Gap of a valence-bond solid of spins 5/2 and 4

An infinite chain repeats the sites A, B, C, of spins 5/2, 5/2, 4. H = Σhᵢ has 2P(5) on AB, P(7/2) + 2P(9/2) + P(11/2) + 2P(13/2) on BC and P(7/2) + 2P(9/2) + 3P(11/2) + P(13/2) on CA, where P(J) projects two neighbours on total spin J. Bound the bulk gap Δ.

All bounds are rounded outwards (lower ones down, upper ones up). The percentage width comes from the printed bounds, as does the percentage after “at least”, which is rounded down.

The ground state Ω has n = 1, 4, 4 spin-½ singlets on AB, BC, CA, which caps J at 4, 5/2, 5/2, and is unique by the AKLT argument. With x = Sᵢ·Sᵢ₊₁:
AB: J = 0, 1, 2, 3, 4, 5 has x = −35/4, −31/4, −23/4, −11/4, 5/4, 25/4, so h = (4x + 35)(4x + 31)(4x + 23)(4x + 11)(4x − 5)/58060800
BC: J = 3/2, 5/2, 7/2, 9/2, 11/2, 13/2 has x = −25/2, −10, −13/2, −2, 7/2, 10, so h = (2x + 25)(x + 10)(106x³ + 3455x² − 62713x + 247702)/32432400
CA: J = 3/2, 5/2, 7/2, 9/2, 11/2, 13/2 has x = −25/2, −10, −13/2, −2, 7/2, 10, so h = −(2x + 25)(x + 10)(114x³ − 1315x² + 10668x − 101192)/10810800

Upper bounds. The single mode ΣuᵢSᵢᶻΩ is orthogonal to Ω. Sᵢᶻ raises a bond's total spin J by at most 1, so the bond costs K|uᵢ − uᵢ₊₁|², with K the product of the top J's probability, the mean squared matrix element and the first penalty. Correlations are ⟨SᵢᶻSⱼᶻ⟩ = (Sᵢ+1)(Sⱼ+1)/3 times −n/(n+2) for each bond between.
bond | J: probability | squared element | K | −n/(n+2)
AB | 0: 1/15, 1: 14/75, 2: 4/15, 3: 7/25, 4: 1/5 | 4 → 5: 55/108 | 11/54 | −1/3
BC | 3/2: 2/3, 5/2: 1/3 | 5/2 → 7/2: 110/63 | 110/189 | −2/3
CA | 3/2: 2/3, 5/2: 1/3 | 5/2 → 7/2: 110/63 | 110/189 | −2/3
For uᵢ = (−1)ⁱ a cell has energy 1034/189 and squared norm 1151/23, so Δ ≤ 0.110. Optimizing a plane wave that alters Ω's matrix-product tensors on 1, 2 sites (33, 181 parameters, 0.1 s) gives Δ ≤ 0.110, 0.0839 at a phase per cell of π. On 1 site, waves with Sᶻ = 0, 1, 2 give 0.110, 0.110, 0.378.

On three sites the penalized spins of the two bonds overlap by 6j symbols. The lowest sectors of h₁ + h₂ with several states in which both bonds can be penalized:
sites | total spin | bond spins | overlaps | least nonzero level
ABC | 2 | 5 × 7/2,9/2 | [[√35/21,√7/42]] | 63E³ − 315E² + 493E − 231 = 0, E = 0.8591
ABC | 3 | 5 × 7/2,9/2,11/2 | [[2√26/21,5√286/462,1/√924]] | (E − 1)(9702E³ − 48510E² + 71719E − 28314) = 0, E = 0.6281
ABC | 4 | 5 × 7/2,9/2,11/2,13/2 | [[10√2002/693,5√10010/1386,5√3003/2574,√286/1287]] | (E − 1)(E − 2)(14742E³ − 73710E² + 97619E − 26026) = 0, E = 0.3550
ABC | 5 | 5 × 7/2,9/2,11/2,13/2 | [[5√1001/231,5√55/66,5√429/429,1/√429]] | (E − 1)(E − 2)(9009E³ − 45045E² + 51113E − 5577) = 0, E = 0.1219
BCA | 1 | 7/2 × 7/2 | [[10/21]] | 11/21
BCA | 2 | 7/2,9/2 × 7/2,9/2 | [[2/3,4√5/21], [4√5/21,5/42]] | (7E − 9)(21E − 55)(147E² − 308E + 33) = 0, E = (22 − √385)/21
BCA | 3 | 7/2,9/2,11/2 × 7/2,9/2,11/2 | [[1/21,46√11/231,√6006/231], [46√11/231,191/462,√546/231], [√6006/231,√546/231,1/66]] | 0.5403
BCA | 4 | 7/2,9/2,11/2,13/2 × 7/2,9/2,11/2,13/2 | [[−283/495,334√5/3465,131√6/495,8√7/99], [334√5/3465,907/1386,31√30/495,√35/99], [131√6/495,31√30/495,391/4290,2√42/1287], [8√7/99,√35/99,2√42/1287,1/1287]] | 1.012
CAB | 2 | 7/2,9/2 × 5 | [[√35/21], [√7/42]] | 63E³ − 315E² + 493E − 231 = 0, E = 0.8591
CAB | 3 | 7/2,9/2,11/2 × 5 | [[2√26/21], [5√286/462], [1/√924]] | 9702E⁴ − 77616E³ + 217207E² − 243387E + 84942 = 0, E = 0.6288
CAB | 4 | 7/2,9/2,11/2,13/2 × 5 | [[10√2002/693], [5√10010/1386], [5√3003/2574], [√286/1287]] | 0.3579
CAB | 5 | 7/2,9/2,11/2,13/2 × 5 | [[5√1001/231], [5√55/66], [5√429/429], [1/√429]] | (E − 1)(9009E⁴ − 72072E³ + 184190E² − 154842E + 16731) = 0, E = 0.1260
Over all sectors, listed or not, the nonzero levels are at least 0.1218 on ABC; 0.1132 on BCA; 0.126 on CAB. As H² ≥ Σ(hᵢ + hᵢ₊₁)² − Σhᵢ², and h² is at most its largest weight times h, H² ≥ γH holds with γ, set by CA, equal to 0.1132 + 0.126 − 3, which is not positive.

Lower bounds. Let εₘ be the least nonzero level of m consecutive terms with open ends. Terms more than 1 apart commute, so their products are ≥ 0, and ‖h‖ ≤ 3. Squaring the block and adding its translates, as Knabe did, then gives Δ ≥ (mεₘ − 3)/(m − 1), which no length below makes positive. More flexibly, a semidefinite program makes Σᵢⱼhᵢhⱼ/(m − |i − j|) − γΣhᵢ/m + Y⊗1 − 1⊗Y ≥ 0 on the block, where Y acts on the excited states of m − 1 terms, within each total spin. Over all translates Y cancels and only distant products are missing, so H² ≥ γH and Δ ≥ γ.
m | largest matrix | εₘ ≥ | its total spin and sites | unknowns in Y | γ | seconds
2 | 6 | 0.1132 | 2, BCA | 9 | fails (≈ −1.1) | 0.1
3 | 33 | 0.1036 | 5/2, ABCA | 222 | fails (≈ −0.091) | 0.8
4 | 176 | 0.0884 | 5, ABCAB | 7163 | 0.0667 | 78

What mattered at m = 4. Each version of that inequality is limited by a worst block state (uncertified), whose products at distance 0, 1, … add up to about the best γ, in units of its energy. With Y = 0 it has 11, 39, 39, 11% of its energy on successive terms, whereas Y forces equal shares, on average over where the block starts.
version | % of its energy in the leading parts of h | products by distance | γ
Y = 0 | CA(7/2): 33, BC(7/2): 33, AB(5): 22, CA(9/2): 6, the rest: 6 | 1.333, −1.804, 0.248, 0.001 | none
no products beyond distance 1 | AB(5): 29, CA(7/2): 27, BC(7/2): 27, CA(9/2): 8, the rest: 9 | 1.461, −1.814 | none
full | BC(7/2): 38, CA(7/2): 37, AB(5): 17, CA(9/2): 4, the rest: 4 | 1.2487, −1.3891, 0.2016, 0.0055 | 0.0667

So 0.0667 ≤ Δ ≤ 0.0839, a width of 21% of the upper bound. The bound from the best explicit u above is too high by at least 31%.